Zero-point isotope shift between ⁶Li¹³⁸Ba and ⁷Li¹³⁸Ba

The ²Σ⁺ state of ⁶Li¹³⁸Ba, not rotating and with electron spin ignored, is modelled in cm⁻¹ on the whole line by

H = −2.6396 d²/dx² + V, V = 3330y² + 370y³ − 310y⁴ − 340y⁵, y = 1 − e⁻ˣ < 1.

Here x = 0.95(r − 3.737) for a bond length r in Å, and the reduced mass 5.7637 u gives the kinetic coefficient K = 2.6396. V was fitted to B3LYP/def2-TZVPP energies from 3.17 to 4.87 Å (rms error 1 cm⁻¹ about its unrounded minimum) and made to keep a single well outside that range; the rounded numbers define H.

For ⁷Li¹³⁸Ba (reduced mass 6.6763 u) V is the same and K = 2.2788. With E(K) the lowest eigenvalue, bound Δ = E(2.6396) − E(2.2788), and the rms spread of r in ⁶Li¹³⁸Ba. All claims are about this model, not about experiment.

Bounds, including derived ones and any figure marked "at least", are rounded outwards (lower ones down, upper ones up). Percentages of Δ come from the printed bounds, and ⟨V⟩ is the printed upper bound less the kinetic energy.

Sturm's theorem gives V ≥ 3007.9(y + 0.00295)² − 0.264, a Morse curve, so at each K used below

E(K) ≥ 1.00295√(3007.9K) − K/4 − 0.264.

This is 88.44 for ⁶Li¹³⁸Ba and 82.20 for ⁷Li¹³⁸Ba. The state exp(−px − be⁻ˣ) has kinetic energy Kp/2. For ⁶Li¹³⁸Ba, p = 34.88 and b = 35.3 give 46.0346 and ⟨V⟩ ≈ 46.9380, so E ≤ 92.9726, with energy variance 2.229. For ⁷Li¹³⁸Ba, p = 37.58 and b = 38 give 42.8187 and ⟨V⟩ ≈ 43.6175, so E ≤ 86.4362, with energy variance 1.797. From V ≥ 3000(y + 0.005)² − 1, the next levels are at least 261.3 and 243.1. Temple's inequality subtracts 2.229/168.33 and 1.797/156.66, leaving the lower bounds 92.9593 and 86.4246.

Subtracting gives 2.0 ≤ Δ ≤ 10.8 with the Morse bound. But H is linear in K, so E(K) is concave, and the slope Δ/0.3608 lies between those of chords reaching a distance h further out on either side, to fictitious masses. Errors in E are then multiplied by 0.3608/h, while curvature costs more as h grows. With h = 1, the Morse formula gives E(3.6396) ≥ 103.76 and E(1.2788) ≥ 61.61, so

(103.76 − 92.9726)/1 ≤ Δ/0.3608 ≤ (86.4362 − 61.61)/1, or 3.8 ≤ Δ ≤ 9.0.

The table repeats this with three grades of bound on E, each also calculated at the fictitious masses. The last multiplies the trial state by a sextic in y (8 ms per mass), which gives [92.9687853, 92.9687859] and [86.4328231, 86.4328235] for the two real ones.

Δ from | Morse | Temple | Temple, 7 functions
subtraction | [2.0, 10.8] | [6.523, 6.548] | [6.5359618, 6.5359628]
h = 1 | [3.8, 9.0] | [5.7, 7.8] | [5.7, 7.8]
h = 0.3 | [0, 12] | [6.11, 7.05] | [6.12, 7.04]
h = 0.09 | [−13, 24] | [6.18, 6.91] | [6.24, 6.86]
h = 0.02 | [−76, 83] | [6.04, 7.02] | [6.28, 6.81]
h = 0.005 | [−322, 313] | [5.3, 7.7] | [6.29, 6.80]

With the Morse bound, chords at h = 1 narrow the width from 135% of Δ to 80%. With Temple's, subtraction (0.38% of Δ) beats the best chords (11%, at h = 0.09). With 7 functions, subtraction (1.5×10⁻⁵% of Δ) beats the best chords (7.8%, at h = 0.005). The table's best ends give 6.5359618 ≤ Δ ≤ 6.5359628 cm⁻¹. The harmonic rule √3330·(√2.6396 − √2.2788) = 6.6429 is too high by at least 0.10; less the Morse term 0.3608/4 it is 6.5527, too high by at least 0.016.

The slope dE/dK is ⟨−d²/dx²⟩. Chords to K = 2.6396 ± 0.003, with 11 functions, put it between 17.458 and 17.4682, so Heisenberg's inequality gives Var x ≥ 1/(4·17.4682). In the other direction, the sum rule Σₙ(Eₙ − E₀)|x₀ₙ|² = 2.6396 gives Var x ≤ 2.6396/(E₁ − E₀). From V ≥ 3020(y + 0.005)² − 1, E₂ ≥ 431, and Lehmann's method with 10 functions proves E₁ − E₀ ≥ 182.233. Dividing by the scale 0.95 Å⁻¹, the rms spread of r in ⁶Li¹³⁸Ba lies in [12.592, 12.669] pm. A grid solution has 12.631 pm, with 1.2% of the sum rule beyond n = 1 (both uncertified). The harmonic value 12.489 pm is too low by at least 0.10 pm.

Gaps and ratios use the printed bounds unless stated. Intermediate decimals and uncertified values are each rounded from full precision.